A two-dimensional acceptor with heavy–light hole mixing

In effective atomic units H = ½p² + 0.3[(p_x² − p_y²)σ_x + 2p_xp_yσ_y] − 0.1σ_z − 1/r, with Pauli matrices σ for the two hole subbands. Enclose E, the lowest level with F_z = L_z + σ_z = 1, in the 2D continuum.

Bounds are rounded outwards (lower ones down, upper ones up), and each ε up to which W ≥ 0 is proved is rounded down. Gaps and percentages come from the printed numbers.

The bands' inverse masses are 0.4 and 1.6. At p = 0 the states σ_z = 1, −1 have energies −0.1 and 0.1, so the lowest edge is E₀ = −0.1. The kinetic energy is ½p·Gp for a 4×4 matrix G, whose symmetric choice has eigenvalues −0.2, 1 (×2) and 2.2. The momenta commute, so 0.6iε_abσ_z can be added to G_ab for free, which makes them 0.4 (×3) and 2.8.

The kinetic energy is at least 0.2p², and the sector's lowest Coulomb level has n = 1/2, so E ≥ −1/(2·0.4·0.5²) − 0.1 ≥ −5.100. From above, the trial function e^(−λr) with n, m, spin = 1/2, 0, ↑ has ⟨H⟩ = 0.5λ² − 2λ − 0.1, and λ = 2 gives E ≤ −2.1.

To prove E ≥ ε, show that H − ε has no negative eigenvalue. For a share t of the kinetic energy, write H − ε = [t(p² + λ²)/2 − 1/r] + W. The bracket is diagonal in the Sturmians, which are Coulomb functions with the common exponent λ and ⟨1/r⟩ = 1. Its entries are tλn − 1, with n = radial nodes + |m| + ½, so only the first few are negative. W is a sum of squares ‖Xψ‖². Projecting each Xψ on a few Sturmians can only lower it, and leaves a finite matrix (Bazley–Fox).

Take t = 0.39, λ = 4 and ε = −3.221, so that W = ½p·(G − 0.39)p + diag(0.001, 0.201). Drop the last term, which is positive. Let c₁ to c₁₀ be ψ's coefficients on (n, m, spin) = (1/2, 0, ↑), (3/2, 0, ↑), (5/2, 0, ↑), (5/2, 2, ↓), (7/2, 0, ↑), (7/2, 2, ↓), (9/2, 0, ↑), (9/2, 2, ↓), (11/2, 0, ↑), (11/2, 2, ↓). The bracket is nonnegative on all others, and on these it gives
  −0.22c₁² + 1.34c₂² + 2.9c₃² + 2.9c₄² + 4.46c₅² + 4.46c₆² + 6.02c₇² + 6.02c₈² + 7.58c₉² + 7.58c₁₀².
Projected on n ≤ 9/2, the term in p·(G − t)p adds
  0.5693(c₁ + (6/7)c₂ − (5/14)c₃ − 2.151c₄ − (1/2)c₅ − (15√30/61)c₆ − (9/14)c₇ − 0.9998c₈ − (5/14)c₉ − 0.5091c₁₀)²
  + 1.046(c₂ + (3/4)c₃ + (15√6/122)c₄ − (7/12)c₅ − 1.571c₆ − (3/4)c₇ − 1.166c₈ − (5/12)c₉ − 0.5939c₁₀)²
  + 1.373(c₃ + (10√6/61)c₄ + (5/9)c₅ + 0.2993c₆ − c₇ − (30√10/61)c₈ − (5/9)c₉ − 0.7919c₁₀)²
  + 0.09829(c₄ + 0.4228c₆ − 0.06333c₈ − 0.03225c₁₀)²
  + 1.356(c₅ + (6√30/61)c₆ − c₉ − (6√210/61)c₁₀)²
  + 0.1125(c₆ + 0.4609c₈ − 0.07626c₁₀)²
  + 0.1108(c₈ + (√21/7)c₁₀)²
  + 0.05934(c₁₀)².
The sum has the diagonal 0.349, 2.80, 4.93, 5.95, 6.74, 8.72, 8.22, 11.5, 9.61, 11.8. Eliminating c₁₀ down to c₁ gives the pivots 11.8, 8.90, 10.6, 7.10, 8.23, 5.68, 5.70, 3.78, 1.95, 0.027. With no negative pivots, E ≥ −3.221.

Now every square is projected on n ≤ N + 1. The upper bound is Rayleigh–Ritz's on n ≤ N, with its own λ, and both are checked in interval arithmetic.
N | functions | λ | t | lower | upper | gap/binding | seconds, given λ
1/2 | 1 | 4 | 0.39 | −3.31 | −2.10 | 0.42 | 0.06
3/2 | 2 | 4 | 0.38 | −3.22 | −2.10 | 0.39 | 0.05
5/2 | 4 | 4 | 0.37 | −3.10 | −2.85 | 0.087 | 0.05
9/2 | 8 | 4 | 0.36 | −3.033 | −2.933 | 0.035 | 0.05
13/2 | 12 | 4 | 0.36 | −3.003 | −2.952 | 0.018 | 0.05
19/2 | 18 | 4 | 0.36 | −2.985 | −2.9584 | 0.0093 | 0.05
27/2 | 26 | 4 | 0.35 | −2.976 | −2.9613 | 0.0051 | 0.05
39/2 | 38 | 4 | 0.35 | −2.9694 | −2.96232 | 0.0025 | 0.06
55/2 | 54 | 4 | 0.35 | −2.9663 | −2.96259 | 0.0013 | 0.06
79/2 | 78 | 4 | 0.35 | −2.9645 | −2.96268 | 6.4e-4 | 0.09
111/2 | 110 | 4 | 0.35 | −2.96364 | −2.96271 | 3.2e-4 | 0.1
159/2 | 158 | 4 | 0.35 | −2.96318 | −2.96272 | 1.6e-4 | 0.2
The binding energy obeys 2.86272 ≤ E₀ − E ≤ 2.86318, and relative gaps use its lower end. The earlier lower bounds fall short of the best upper one by 75% (heaviest mass) and 9.0% (the worked projection).

At N = 159/2 and λ = 4, a small t leaves more Sturmians with tλn < 1, and a large t makes W ≥ 0 fail sooner:
t | 1/(tλ) | W ≥ 0 is proved up to ε = | lower
0.03 | 8.33 | −0.340 | −2.977
0.09 | 2.78 | −0.820 | −2.9663
0.2 | 1.25 | −1.700 | −2.9640
0.35 | 0.714 | −2.900 | −2.96318
0.37 | 0.676 | −3.060 | −3.0601

The best Ritz function's moments (uncertified), with the first trial's in brackets, are ⟨1/r⟩ ≈ 5.77 (4.00), ⟨r⟩ ≈ 0.373 (0.500), ⟨p²⟩ ≈ 11.1 (4.00) and ⟨σ_z⟩ ≈ 0.793 (1.00). The weights of abs(m) = 0 and 2 are 0.8966 and 0.1034.

Other levels, bounded the same way:
sector | level | lower | upper | level − E ≥ | ≤
F_z = 0 | 1 | −0.5670 | −0.5669 | 2.3957 | 2.3963
F_z = 2 | 1 | −0.4153 | −0.4152 | 2.5474 | 2.5480
F_z = −1 | 1 | −2.8069 | −2.8063 | 0.1558 | 0.1569

Varying the coefficient of −σ_z:
coefficient of −σ_z | E₀ | binding at least | at most
0 | 0 | 2.8839 | 2.8844
0.05 | −0.05 | 2.8731 | 2.8737
0.1 | −0.1 | 2.8627 | 2.8632
0.2 | −0.2 | 2.8425 | 2.8431
0.4 | −0.4 | 2.8052 | 2.8057